Local energies of the spin-½ Ising chain of linked triangles with a field along x

Each cell n ∈ ℤ has spins aₙ, bₙ and cₙ of length ½ (ħ = 1), and

H = Σₙ [−aᶻₙbᶻₙ − bᶻₙcᶻₙ − aᶻₙcᶻₙ − 1.5 cᶻₙaᶻₙ₊₁ − 0.5 (aˣₙ + bˣₙ + cˣₙ)].

Bound the ground-state energy per cell, e, by Barta's inequality with Jastrow functions.

Bounds are rounded outwards (lower ones down, upper ones and ⟨H⟩ up), but a fraction's decimal after ≈ is rounded to the nearest. Gaps come from the printed bounds.

No off-diagonal element in the z basis is positive. The ground state is then nonnegative, so for any ψ > 0, e is an average of the local energy Hψ/ψ per cell over configurations, and at least its minimum. A pattern lists the sites in the order a₁, b₁, c₁, a₂, … and repeats.

For ψ = 1 the local energy is −1.875 on ↑↑↑, −0.125 on ↑↑↓, −0.875 on ↑↓↑, −1 on ↑↑↑↑↑↓, −1.375 on ↑↑↑↑↓↑ and −1.125 on ↑↑↑↓↓↓, and a search of all patterns finds nothing lower than −1.875.

For ψ = Πₙ u^(2 (aᶻₙbᶻₙ + bᶻₙcᶻₙ + cᶻₙaᶻₙ₊₁)), lowering aᶻₙ multiplies ψ by u^(−2cᶻₙ₋₁ − 2bᶻₙ); lowering bᶻₙ, by u^(−2aᶻₙ − 2cᶻₙ); lowering cᶻₙ, by u^(−2bᶻₙ − 2aᶻₙ₊₁) (with the values before the move).

pattern | local energy | at u = 8/5
↑↑↑ | −1.125 − 0.75u⁻² | −1.4180
↑↑↓ | 0.125 − 0.25u² | −0.5150
↑↓↑ | −0.625 − 0.25u² | −1.2650
↑↑↑↑↑↓ | −0.5 − 0.375u⁻² − 0.125u² | −0.9665
↑↑↑↑↓↑ | −0.875 − 0.375u⁻² − 0.125u² | −1.3415
↑↓↑↓↑↓ | 0.625 − 0.75u² | −1.2950

Each piece of the local energy depends on at most three consecutive spins, so a configuration is a path through overlapping words, and the lowest is a cycle. The table shows a few, including the lowest from a search of them all, the pattern ↑↑↑, so e ≥ −363/256 ≈ −1.4180.

For ψ = Πₙ u^(2 (aᶻₙbᶻₙ + bᶻₙcᶻₙ)) v^(2 aᶻₙcᶻₙ) w^(2 (bᶻₙaᶻₙ₊₁ + cᶻₙbᶻₙ₊₁)) t^(2 cᶻₙaᶻₙ₊₁), lowering aᶻₙ multiplies ψ by u^(−2bᶻₙ) v^(−2cᶻₙ) w^(−2bᶻₙ₋₁) t^(−2cᶻₙ₋₁); lowering bᶻₙ, by u^(−2aᶻₙ − 2cᶻₙ) w^(−2cᶻₙ₋₁ − 2aᶻₙ₊₁); lowering cᶻₙ, by u^(−2bᶻₙ) v^(−2aᶻₙ) w^(−2bᶻₙ₊₁) t^(−2aᶻₙ₊₁).

pattern | local energy | at u = 10/7, v = 5/3, w = 9/7, t = 5/3
↑↑↑ | −1.125 − 0.25u⁻²w⁻² − 0.5u⁻¹v⁻¹w⁻¹t⁻¹ | −1.2971
↑↑↓ | 0.375 − 0.25(u⁻¹vw⁻¹t + uvwt) | −1.2786
↑↓↑ | −0.125 − 0.5uv⁻¹wt⁻¹ − 0.25u²w² | −1.2990
↑↑↑↑↑↓ | −0.25 − 0.125(u⁻² + u⁻¹v⁻¹w⁻¹t⁻¹ + u⁻¹v⁻¹w⁻¹t + u⁻¹vw⁻¹t⁻¹ + w⁻² + uvwt) | −1.1852
↑↑↑↓↑↑↓↓↑↓↓↓↑↓↓↑↑↓ | 0.125 − (1/12)u⁻²w² − (1/6)(u⁻¹v⁻¹w⁻¹t + u⁻¹vwt + uvwt) | −1.30025

With words of five spins, the search finds no cycle below the pattern ↑↑↑↓↑↑↓↓↑↓↓↓↑↓↓↑↑↓, so e ≥ −1.3003.

A matrix-product state of bond dimension 8 gives e ≤ −1.2595. Each row below optimizes one factor for every product of z components of its type and of even degree. Distances count places in the order above. The factors printed above were simplified, so a row of the same type can do better. A gap is the distance to −1.2595 as a fraction of |e| ≈ 1.2595.

products | factors | e ≥ | gap | some lowest patterns | ⟨H⟩ in ψ | time
pairs, distance ≤ 1 | 3 | −1.403 | 11% | ↑↑↑, ↑↓↑↓↑↓ | −1.046 | 0.01 s
pairs, distance ≤ 2 | 6 | −1.297 | 3.0% | ↑↑↑, ↑↑↓, ↑↓↓ | −1.168 | 0.01 s
pairs, distance ≤ 3 | 9 | −1.281 | 1.7% | ↑↑↑, ↓↓↓, ↑↑↑↓↓↓ | −1.192 | 0.02 s
pairs, distance ≤ 4 | 12 | −1.277 | 1.4% | ↑↑↑, ↓↓↓, ↓↑↓↓↓↓ | −1.189 | 0.05 s
pairs, distance ≤ 5 | 15 | −1.276 | 1.3% | ↑↑↑, ↓↓↓, ↑↑↑↓↑↑ | −1.208 | 0.2 s
pairs, distance ≤ 6 | 18 | −1.274 | 1.2% | ↑↑↑, ↓↓↓, ↓↑↓↓↓↓ | not computed | 0.4 s
degree ≤ 4, distance ≤ 3 | 12 | −1.272 | 0.99% | ↑↑↑, ↑↓↑, ↓↓↓ | −1.204 | 0.03 s
degree ≤ 4, distance ≤ 4 | 24 | −1.2646 | 0.40% | ↑↑↑, ↑↓↑, ↓↓↓ | −1.220 | 0.4 s

So local energies and that state give −1.2646 ≤ e ≤ −1.2595. The lower bound comes from the optimized factors of the row “degree ≤ 4, distance ≤ 4”, by a separate certificate that is not printed. For comparison, locally translation-invariant density matrices on seven spins give e ≥ −1.2607 (0.3 s), a gap of 0.0012, which is 4.3 times narrower than the 0.0051 of local energies. Altogether, with those density matrices, −1.2607 ≤ e ≤ −1.2595.